Entropy of a five-state model with exclusions on the square lattice

Each site of the infinite square lattice is in one of the states a, b, c, d, e. Nearest neighbours may not form the pairs cc, dd, de or ee, in either order. All allowed configurations have weight 1. Bound κ = lim Z^(1/N), where Z sums these weights on a rectangle of N sites with free boundaries. The entropy per site is ln κ.

Bounds are rounded outwards (lower ones down, upper ones up). Gaps and percentages come from the printed numbers.

Let λₙ and μₙ be the growth factors of Z per row on an open strip and on a cylinder, with rows of n sites. Building Z column by column instead uses a matrix S that is symmetric, because the weights are mirror symmetric. Rayleigh's principle for S, with half of a strip as trial vector, gives κ^(n−m) ≥ λₙ/λₘ for odd m < n, and tr Sⁿ gives κⁿ ≤ μₙ for even n (Calkin–Wilf).

Each growth factor is the top eigenvalue of a transfer matrix T. Rows equivalent under spatial symmetry, exchanging d with e or exchanging a with b form one class, as do those joined by a slash, which continue alike. Entry (i, j) sums the weights of all rows of class j that can follow one of class i. Rows that are forbidden, or that nothing can follow, are left out.

Strip of 1, on a, c, d: T = [2 1 2; 2 0 2; 2 1 0] has the characteristic factor x³ − 2x² − 8x − 4, so λ₁ ≈ 4.1563.
Strip of 2, on aa/ab, ac, ad, cd: T = [4 4 8 4; 4 2 8 2; 4 4 4 2; 4 2 4 2] maps (48, 39, 35, 30) to (748, 610, 548, 470), so 748/48 ≤ λ₂ ≤ 470/30. Numerically, λ₂ ≈ 15.631. Closing it changes nothing, so μ₂ = λ₂.
Strip of 3, on aaa/aab/aba, aac/abc, aad/abd, aca/acb, acd, ada/adb, adc, cac, cad, cdc, dad/dae, dcd/dce: T = [8 8 16 4 8 8 8 2 8 2 8 4; 8 4 16 4 8 8 4 0 4 0 8 4; 8 8 8 4 4 8 8 2 4 2 0 0; 8 8 16 0 0 8 8 2 8 2 8 0; 8 8 8 0 0 8 8 2 4 2 0 0; 8 8 16 4 8 0 0 2 8 0 8 4; 8 4 16 4 8 0 0 0 4 0 8 4; 8 0 16 4 8 8 0 0 0 0 8 4; 8 4 8 4 4 8 4 0 4 0 0 0; 8 0 16 4 8 0 0 0 0 0 8 4; 8 8 0 4 0 8 8 2 0 2 0 0; 8 8 0 0 0 8 8 2 0 2 0 0] maps (21, 17, 15, 17, 13, 16, 14, 14, 12, 12, 11, 10) to (1232, 1008, 884, 1020, 764, 968, 824, 836, 708, 708, 664, 596), so 1232/21 ≤ λ₃ ≤ 968/16. Numerically, λ₃ ≈ 59.262.
Cylinder of 3, on aaa/aab, aac/abc, aad/abd, acd: T = [8 12 24 24; 8 8 24 16; 8 12 16 16; 8 8 16 12] has the characteristic factor x³ − 48x² − 256x + 256, so μ₃ ≈ 52.760.
Cylinder of 4, on aaaa/aaab/aabb/abab, aaac/aabc/abac, aaad/aabd/abad, aacd/abcd, acac/acbc, acad/acbd, acdc, adad/adae/adbd/adbe, adcd/adce, cdcd/cdce: T = [16 32 64 64 8 32 16 32 32 8; 16 24 64 48 4 24 8 32 24 4; 16 32 48 48 8 24 12 16 16 4; 16 24 48 40 4 16 8 16 16 4; 16 16 64 32 4 16 8 32 16 4; 16 24 48 32 4 24 4 16 8 0; 16 16 48 32 4 8 8 16 16 4; 16 32 32 32 8 16 8 16 16 4; 16 24 32 32 4 8 8 16 16 4; 16 16 32 32 4 0 8 16 16 4] maps (47, 39, 36, 31, 33, 29, 27, 29, 26, 23) to (9856, 8168, 7472, 6440, 6920, 6016, 5648, 6060, 5384, 4840), so 5384/26 ≤ μ₄ ≤ 4840/23. Numerically, μ₄ ≈ 208.33.

Each eigenvalue lies between a Rayleigh quotient and the largest ratio (Tv)ᵢ/vᵢ of a positive vector (Collatz–Wielandt), and what follows uses those enclosures unrounded, or the exact values. The table takes the best m, and gives the least gap so far in ln κ over the entropy, Δ ≈ 1.33 per site. The time at n = 5 includes finding μ₅.
n | m | κ ≥ | κ ≤ | gap/Δ | time
2 | 1 | 3.7608 | 3.9537 | 3.8% | <0.01 s
3 | 1 | 3.7760 | – | 3.5% | <0.01 s
4 | 3 | 3.7888 | 3.7992 | 0.21% | 0.01 s
5 | 3 | 3.7889 | – | 0.20% | 0.06 s
6 | 5 | 3.7890 | 3.7903 | 0.026% | 0.6 s
7 | 5 | 3.7890 | – | 0.026% | 0.7 s
8 | 7 | 3.78906 | 3.78923 | 0.0034% | 24 s

Parity matters here: λ₃/λ₂ = 3.7913 exceeds κ and μ₃^(1/3) = 3.751 is below κ.

Altogether 1.332117 ≤ ln κ ≤ 1.332163. Averaging each interaction independently, like Pauling, gives κ ≈ 5 × (4/5)² = 3.2000, whose logarithm lies 13% of Δ below the lower bound.